Sharing out the kinetic energy in H₈⁷⁺ as a bicapped trigonal antiprism

Nuclei 1–3 (charge 1) are at height z = 0.48, 0.48 from the z axis, at azimuths 0°, 120° and 240°; nuclei 4–6 (charge 1) are at height z = −0.48, 0.48 from the z axis, at azimuths 60°, 180° and 300°; nucleus 7 (charge 1) is at (0,0,1.28); nucleus 8 (charge 1) is at (0,0,−1.28). They are held fixed. An electron in ℝ³, at distances r₁, …, r₈ from them, has H = −½Δ − 1/r₁ − … − 1/r₈ in atomic units. How well do fragments of fewer than 8 nuclei bound its ground energy E from below?

Bounds are rounded outwards (lower ones down, upper ones up). Gaps, and the percentages of them closed, come from the printed bounds.

The point group D₃d makes the sites within {1–6} and {7,8} equivalent. The distances are
site | to 1 | to 2 | to 3 | to 4 | to 5 | to 6 | to 7 | to 8
1 | 0 | 0.831 | 0.831 | 1.07 | 1.36 | 1.07 | 0.933 | 1.82
7 | 0.933 | 0.933 | 0.933 | 1.82 | 1.82 | 1.82 | 0 | 2.56

If H is an average of Hamiltonians with charges on fewer sites, E is at least the average of their ground energies, since H's ground state is a trial state for each of these fragments. If each fragment's weight is shared among its images under D₃d, it's enough to match the total charges 6 on {1–6} and 2 on {7,8}. Single atoms do best with charge 8 each and the weights 3/4 and 1/4, which gives E ≥ −32. For more sites, a search with linear programs picks weights, and charges in steps of 0.5. Beyond pairs it skips some sets of sites, favouring the most spread out. Pairs are certified in spheroidal coordinates, larger fragments by Birman–Schwinger.

With nearest-neighbour pairs:
−½Δ − 4/r₁ − 4/r₂ (sites 0.831 apart) ≥ −13.88, weight 1/2
−½Δ − 4/r₁ − 4/r₇ (sites 0.933 apart) ≥ −13.15, weight 1/2
The charges add up: (1/2)(8) + (1/2)(4) = 6 on {1–6}; (1/2)(4) = 2 on {7,8}. So E ≥ −(1/2)(13.88) − (1/2)(13.15) ≥ −13.52.

With all pairs:
−½Δ − 4/r₁ − 4/r₅ (sites 1.36 apart) ≥ −11.24, weight 1/2
−½Δ − 4/r₁ − 4/r₈ (sites 1.82 apart) ≥ −10.27, weight 1/2
The charges add up: (1/2)(8) + (1/2)(4) = 6 on {1–6}; (1/2)(4) = 2 on {7,8}. So E ≥ −(1/2)(11.24) − (1/2)(10.27) ≥ −10.76.

With triples:
−½Δ − 2.5/r₁ − 3/r₅ − 2/r₇ (sites 1.36, 0.933, 1.82 apart) ≥ −7.96, weight 1/2
−½Δ − 3/r₁ − 3.5/r₅ − 2/r₇ ≥ −9.79, weight 1/2
The charges add up: (1/2)(5.5) + (1/2)(6.5) = 6 on {1–6}; (1/2)(2) + (1/2)(2) = 2 on {7,8}. So E ≥ −(1/2)(7.96) − (1/2)(9.79) ≥ −8.88.

With quadruples:
−½Δ − 2/r₁ − 2/r₂ − 2/r₅ − 2/r₈ (sites 0.831, 1.36, 1.82, 1.07, 1.82, 0.933 apart) ≥ −8.10, weight 1
Its images average to H, so E ≥ −8.10.

All 8 nuclei together, with 16 Sturmian shells each, give −7.5387 ≤ E ≤ −7.5369 in 2.6 s. Gaps are measured from −7.5369.
fragments | site sets tried | lower | gap/(−E) | previous gap closed | added time
atoms | 2 | −32 | 325% | – | –
nearest-neighbour pairs | 2 | −13.52 | 79% | 76% | 0.1 s
all pairs | 6 | −10.76 | 43% | 46% | 0.3 s
triples | 4 | −8.88 | 18% | 58% | 23 s
quadruples | 4 | −8.10 | 7.5% | 58% | 20 s

By weight, the chosen pairs are 1.59 apart, against 1.23 over all 28 pairs. Searching again without one pair and its equivalents takes −10.76 to −11.31 for {1,5} and −10.83 for {1,8}. The pair bound lets each fragment choose its own state, with these uncertified moments:
state | ⟨−½Δ⟩ | ⟨1/r⟩ at 1–6 | ⟨1/r⟩ at 7,8
{1,5}, charges 4, 4 | 7.17 | 2.30 | –
{1,8}, charges 4, 4 | 7.67 | 2.24 | 2.24
all 8 | 1.9 | 1.29 | 0.828
On average they pay 7.42 of kinetic energy for 18.2 of attraction, where the real state pays 1.9 for 9.4.

The nuclei repel by at least 25.12, so the −13.52 from nearest-neighbour pairs, unlike the atoms' bound, puts this geometry above −0.5, the energy of hydrogen and 7 distant bare nuclei.